Two-sided Dirac bounds for an inner electron in a screened Au atom

In the continuum in three dimensions (ħ = c = 1, unit mass), the radial Dirac equations are G′ + κG/r = (1 + E − V)F and F′ − κF/r = (1 − E + V)G, with V = −0.577/(r(1 + 0.021r)²). This is a rounded one-electron model for Z = 79, with mc² taken as 511 keV. The less singular solution is taken at r = 0. Bound the lowest level above −1 for κ = −3 (3d5/2) and κ = 2 (3d3/2). Errors are relative to the binding energy 1 − E.

Bounds are rounded outwards (lower ones down, upper ones up). Errors come from the printed numbers.

Eliminating F shows that Q = ∫[(G′ + κG/r)²/(1 + E − V) + (1 − E + V)G²] dr vanishes on an eigenfunction. Its denominator is positive for E > −1, as V ≤ 0. Completing the square with any guess y(r) for −F/G gives Q ≥ ∫(1 + y²)(L − E)G² dr, where L = V + (1 − y² + y′ − 2κy/r)/(1 + y²). So E ≥ inf L. Since Q falls as E rises, any G with Q < 0 at a trial energy under 1 puts a level below it (Talman's minimax). Averages are taken in G². From a simple start, and with coefficients from convex optimization, each step adds the term that does best and can be rounded and proved in interval arithmetic, with near ties going to the shorter formula. A few of the others, picked by rank, are compared with it, using unrounded and uncertified optima. The tables give L at a few radii, the lower bound's error, and the time to round and prove it. Errors are measured from the middle of a validated node count's interval.

Take κ = −3 (3d5/2). As V ≥ −0.577/r, E ≥ √(1 − (0.577/3)²) ≥ 0.9813 (395%).
1. With y = 0.0971 − 0.065r/(50 + r), y′ + 6y/r = 0.5826/r − 0.13(175 + 3r)/(50 + r)² and L ≥ 0.996185, tightest at r ≈ 23.
2. Adding e^(−0.02r) removes 96% of the error. That gain would be 99% as large with r e^(−0.05r) and 84% with r/(2 + r). With y = 0.12 − 0.09206r/(50 + r) − 0.022827e^(−0.02r), y′ + 6y/r = 0.72/r − 0.18412(175 + 3r)/(50 + r)² + 0.00045654(r − 300)e^(−0.02r)/r and L ≥ 0.9962205, tightest at r ≈ 13 and 30.
3. Adding 1/(100 + r) removes 87% of the error. That gain would be 93% as large with e^(−0.01r) and 20% with r/(4 + r²). With y = 0.1273 − 0.0868r/(50 + r) − 0.006676e^(−0.02r) − 2.3551/(100 + r), y′ + 6y/r = 0.7638/r − 0.1736(175 + 3r)/(50 + r)² + 0.00013352(r − 300)e^(−0.02r)/r − 11.7755(120 + r)/(r(100 + r)²) and L ≥ 0.99622178, tightest at r ≈ 16 and 35.
A node count gives 0.996221979 < E < 0.996221980.
step | L(7) | L(14) | L(22) | L(33) | L(50) | error | time
1 | 0.996379 | 0.996231 | 0.996186 | 0.996217 | 0.996339 | 0.98% | 80 ms
2 | 0.9962293 | 0.9962207 | 0.9962211 | 0.9962207 | 0.9962353 | 0.039% | 0.2 s
3 | 0.99622370 | 0.99622182 | 0.99622186 | 0.99622179 | 0.99622308 | 0.0053% | 0.3 s
G = r³ e^(−0.16r) has ⟨V⟩ ≈ −0.01643873 and ⟨0.16²/(1.996281 − V)⟩ ≈ 0.01271953, whose sum is below −0.003719, so E ≤ 0.996281 (1.6%). G = r^2.6 e^(−0.135r) has ⟨V⟩ ≈ −0.015869319 and ⟨(0.4/r + 0.135)²/(1.996231 − V)⟩ ≈ 0.012100236, whose sum is below −0.003769, so E ≤ 0.996231 (0.24%). The Schrödinger equation gives about 0.9963010, rest mass included, which these bounds exclude even without the node count.

Take κ = 2 (3d3/2).
1. With y = −2 + 2.054r/(1 + r), y′ − 4y/r = 8/r − 2.054(3 + 4r)/(1 + r)² and L ≥ 0.99418, tightest at r ≈ 12 and ∞.
2. Adding r/(20 + r) removes 97% of the error. That gain would be 97% as large with 1/(50 + r). With y = −2.81 + 2.96r/(1 + r) − 0.1053r/(20 + r), y′ − 4y/r = 11.24/r − 2.96(3 + 4r)/(1 + r)² + 0.4212(15 + r)/(20 + r)² and L ≥ 0.995984, tightest at r ≈ 8.8, 22 and 490.
3. Adding e^(−0.2r) removes 56% of the error. That gain would be 92% as large with r/(4 + r²). With y = −3.2 + 3.396r/(1 + r) − 0.15944r/(20 + r) + 0.077e^(−0.2r), y′ − 4y/r = 12.8/r − 3.396(3 + 4r)/(1 + r)² + 0.63776(15 + r)/(20 + r)² − 0.0154(20 + r)e^(−0.2r)/r and L ≥ 0.996016, tightest at r ≈ 12 and 27.
A node count gives 0.99604164 < E < 0.99604165.
step | L(7) | L(13) | L(21) | L(32) | L(50) | error | time
1 | 1.00049 | 0.99424 | 0.99540 | 0.99633 | 0.99657 | 47% | 0.1 s
2 | 0.996112 | 0.996015 | 0.995985 | 0.996011 | 0.996062 | 1.5% | 0.2 s
3 | 0.996035 | 0.996018 | 0.996025 | 0.996028 | 0.996184 | 0.65% | 0.3 s
G = r³ e^(−0.16r) has ⟨V⟩ ≈ −0.01643873 and ⟨(5/r − 0.16)²/(1.996115 − V)⟩ ≈ 0.01255315, whose sum is below −0.003885, so E ≤ 0.996115 (1.9%). G = r^2.55 e^(−0.137r) has ⟨V⟩ ≈ −0.016720385 and ⟨(4.55/r − 0.137)²/(1.9960489 − V)⟩ ≈ 0.012769197, whose sum is below −0.0039511, so E ≤ 0.9960489 (0.18%).

Without the node counts, the best bounds above put E(2) − E(−3) between −0.110 and −0.088 keV, which fixes the sign of this spin–orbit splitting.